Slowest relaxation of a stirred mixture of 3 species

N particles react by
A + B ⇌ 2B, k = 2 forward, 4 back
A + B ⇌ B + C, k = 1 forward, 2 back
A + B ⇌ 2C, k = 1 forward, 2 back
A + C ⇌ B + C, k = 1 forward, 2 back
A + C ⇌ 2C, k = 2 forward, 4 back
at rates k·nn′/N, or k·n(n − 1)/N for like reactants. Bound the master equation's least nonzero decay rate Δ, over all compositions, as N → ∞.

All bounds are rounded outwards (lower ones down, upper ones up). The percentage width comes from the printed bounds.

Write dp/dt = −Hp/N. Detailed balance holds at A:B:C = 2:1:1, so H is similar to a sum of positive terms hᵢⱼ, one for each pair of particles. Two particles: H = [[4,0,−8,−2,−4], [0,3,0,−2,−8], [−2,0,8,0,0], [−1,−1,0,4,0], [−1,−2,0,0,12]] on AB,AC,BB,BC,CC; and H = 0 on any other pair. So a pair term has norm at most 14.067.

Upper bounds. The fractions obey a′ = −4ab − 3ac + 4b² + 4bc + 6c², b′ = ab + ac − 4b² − 2bc + 2c², c′ = 3ab + 2ac − 2bc − 8c². Near an equilibrium, linear observables are eigenfunctions up to an error of order 1/√N, so each nonzero eigenvalue x of the linearized dynamics is at least Δ. Among the species present, its matrix is minus the Jacobian. For absent species it is instead minus the rate matrix of one such particle in that background, which counts as lost when a reaction leaves two of them. For example, by composition A:B:C,
1:0:0 has [[0,0,0], [0,4,0], [0,0,3]], x(x − 3)(x − 4) = 0, so Δ ≤ 3.
2:1:1 has [[7,−4,−10], [−2,8,−4], [−5,−4,14]]/4, x(4x² − 29x + 48) = 0, so Δ ≤ (29 − √73)/8 ≤ 2.557.

Lower bounds. H² sums products of pair terms that coincide (≥ 0), share one particle (T) or are disjoint (R ≥ 0). If T + tR ≥ κH for n particles and some fixed t, averaging over the n-subsets of N particles gives T + tR(n − 3)/(N − 3) ≥ κH(N − 2)/(n − 2). For large N the left side is at most H², so Δ ≥ κ/(n − 2). For n = 3, κ is the least generalized eigenvalue away from the zero mode. On the class of connected states on which H acts:
AAB,AAC,ABB,ABC,ACC,BBB,BBC,BCC,CCC: H = [[8,0,−8,−2,−4,0,0,0,0], [0,6,0,−2,−8,0,0,0,0], [−4,0,16,0,0,−24,−4,−4,0], [−2,−2,0,11,0,0,−12,−12,−12], [−2,−4,0,0,18,0,0,−4,−24], [0,0,−4,0,0,24,0,0,0], [0,0,−2,−3,0,0,16,0,0], [0,0,−2,−3,−2,0,0,20,0], [0,0,0,−1,−4,0,0,0,36]], T = [[32,0,−96,−22,−40,192,56,72,120], [0,18,0,−20,−72,0,24,56,216], [−48,0,244,18,16,−672,−96,−80,0], [−22,−20,36,128,64,0,−200,−220,−372], [−20,−36,16,32,250,0,0,−124,−936], [16,0,−112,0,0,432,8,8,0], [14,6,−48,−50,0,24,180,24,12], [18,14,−40,−55,−62,24,24,248,48], [10,18,0,−31,−156,0,4,16,912]], κ = 0.2436
So Δ ≥ 0.243.

Lower bounds on Δ as n grows. Knabe's version uses only the n-particle gap ε and the pair term's norm, and the other columns are κ/(n − 2):
n | largest matrix | gap ε of H ≥ | Knabe (ε − 14.067)/(n − 2) | t = 0 | t = 1 | t = 100 | seconds
3 | 9 | 4.132 | none | 0.243 | 0.243 | 0.243 | 0.02
4 | 14 | 6.203 | none | 0.281 | 0.404 | 1.09 | 0.02
5 | 20 | 8.059 | none | 0.311 | 0.541 | 1.52 | 0.02
7 | 35 | 11.42 | none | 0.354 | 0.782 | 2.11 | 0.02
10 | 65 | 16.94 | 0.359 | 0.395 | 1.10 | 2.463 | 0.03
15 | 135 | 28.73 | 1.12 | 0.433 | 1.57 | 2.546 | 0.09
25 | 350 | 56.22 | 1.83 | 0.469 | 2.12 | 2.5527 | 0.6

So 2.5527 ≤ Δ ≤ 2.557, a width of 0.17% of the upper bound. A worst state (uncertified) at n = 25, t = 100 has mean composition 49:27:24%, against 50:25:25% for the best equilibrium above.